A stack of two layers of electrons and holes

Fermions with the Coulomb interaction fill parallel planes, each with density 1/(πr_s²) and a neutralizing background in that plane, with no tunnelling. In Hartree units, we bound the ground-state energy per particle, ε, for d = 10, 20 and 50.

Layer | Height z | Charge | r_s | Flavours | Mass
1 | 0 | −1 | 30 | 6 | 2
2 | d | 1 | 30 | 2 | 0.5

Bounds on ε are rounded outwards (lower ones down, upper ones up). Gaps and the trial's gain come from the printed numbers.

A layer with ν flavours has kinetic energy at least t = 1/(ν m r_s²), and its Fermi sea has the exchange energy −8/(3π√ν r_s). From above, each layer is independently a sea, a polarized sea or a crystal (a polarized determinant of Gaussians on a triangular lattice). Let x be its share of the particles.

Layer | Share x | t | Exchange | Best state | Kinetic | Potential
1 | 1/2 | 0.0000926 | −0.0116 | crystal | 0.00212 | −0.03502
2 | 1/2 | 0.00111 | −0.0200 | crystal | 0.00445 | −0.03313
So Σxt = 0.00060 and ε ≤ −0.0307.

From below (Onsager, Lieb–Narnhofer), smear each charge of layer i, and its background, over a ball of radius Rᵢ, and let zᵢⱼ be the layers' distances. By Newton's theorem that can only lower repulsion, and leaves attraction alone if Rᵢ + Rⱼ ≤ zᵢⱼ. The smeared energy is positive, once the self-energies 3x/(5R) are added. A sheet's potential is −2πn|z|, so unsmearing the backgrounds costs xᵢ⟨|zᵢⱼ + h − h′| − zᵢⱼ⟩/r_s,j² for each ordered pair of layers, h and h′ being heights in their balls. Within a layer that's 18xR/(35r_s²). For hollow shells 3/5 and 18/35 become 1/2 and 2/3.

d = 10 | 1 | 2
R | 5 | 5
R/r_s | 0.17 | 0.17
self-energy | 0.06000 | 0.06000
own background | 0.00143 | 0.00143
Opposite charges about touch for 1–2 (5 + 5 ≤ 10). No two layers' balls overlap. So ε ≥ 0.00060 − 0.12000 − 0.00286, which certifies −0.1223.

d = 20 | 1 | 2
R | 10 | 10
R/r_s | 0.33 | 0.33
self-energy | 0.03000 | 0.03000
own background | 0.00286 | 0.00286
Opposite charges about touch for 1–2 (10 + 10 ≤ 20). No two layers' balls overlap. So ε ≥ 0.00060 − 0.06000 − 0.00572, which certifies −0.0652.

d = 50 | 1 | 2
R | 25 | 25
R/r_s | 0.83 | 0.83
self-energy | 0.01200 | 0.01200
own background | 0.00714 | 0.00714
Opposite charges about touch for 1–2 (25 + 25 ≤ 50). No two layers' balls overlap. So ε ≥ 0.00060 − 0.02400 − 0.01428, which certifies −0.0377.

ε ≥ | d = 10 | d = 20 | d = 50
equal shells | −0.1032 (R = 5) | −0.0569 (R = 10) | −0.0380 (R = 25)
unequal shells | −0.1032 | −0.0569 | −0.0380
unequal balls | −0.1223 | −0.0652 | −0.0377
best gap/0.0313, the trial's gain over Σxt | 232% | 84% | 22%